Onsager's bound for 27 line charges in a round harmonic trap

27 classical line charges (or point vortices) move in a plane: 15 of kind A (charge q = 3, stiffness s = 1), 4 of kind B (charge q = 1, stiffness s = 2) and 8 of kind C (charge q = 1, stiffness s = 4). A pair at distance r has the energy −qq′ ln r, and the trap gives each particle qsρ²/2, where ρ is its distance from the centre. Enclose the lowest energy E₀.

Bounds are rounded outwards (lower ones down, upper ones up). Percentage gaps come from the printed bounds.

Onsager's idea is to smear each charge over a disc of radius a. By Newton's theorem that can only lower the repulsions, and it adds the self-energy q²(1/8 − ½ ln a). The result is a charged fluid, whose energy is convex in its density, so it can't lie below the fluid's equilibrium.

The fluid. A layer that encloses the charge y balances at ρ² = y/s, and adds (y/2)(1 − ln(y/s)) per unit charge, whose integral is y²(3/8 − ¼ ln(y/s)). Stiffer kinds lie inside, with empty gaps between them.
kind | y | ρ | energy
C | 0 to 8 | 0 to 1.414 | 12.910
B | 8 to 12 | 2 to 2.449 | −12.323
A | 12 to 57 | 3.464 to 7.55 | −2030.137
The total is −2029.550.

Smearing also raises a particle's trap energy by (1/4)qsa². The two costs are least at a² = q/s, when the disc has the fluid's density, and then total q²(3/8 − ½ ln a). The table uses the unrounded a.
kind | a | cost each | cost in all
A | 1.7321 | 0.90312 | 13.547
B | 0.7071 | 0.54829 | 2.193
C | 0.5 | 0.72157 | 5.773
Subtracting 21.513 gives E₀ ≥ −2051.07.

The best of 300 numerical descents gives −2051.07 ≤ E₀ ≤ −2046.23. Its particles lie at these ρ:
kind | fluid | crystal | 2a | median distance to the nearest particle of any kind
A | 3.46–7.55 | 3 at 4.15–4.33, 5 at 5.54–5.75, 1 at 6.14, 6 at 6.35–6.40 | 3.46 | 2.74
B | 2.00–2.45 | 4 at 2.22–2.27 | 1.41 | 1.39
C | 0.00–1.41 | 1 at 0.05, 7 at 0.90–1.08 | 1.00 | 0.84

Overlapping discs account for 9.8% of the gap (uncertified, from unrounded values): 15 AA pairs within 3.46, the closest at 2.65 (9.7%) and 10 CC pairs within 1.00, the closest at 0.84 (0.1%). The rest is the smeared crystal's energy above the fluid's. Relative to Σq² = 147, the gap is 3.3%. Other shapes, each at its best size, do no better:
smearing | lower bound | gap
hollow rings | −2058.2 | 8.1%
Gaussian clouds | −2053.90 | 5.2%
discs of one radius, 1.315 | −2064.6 | 12%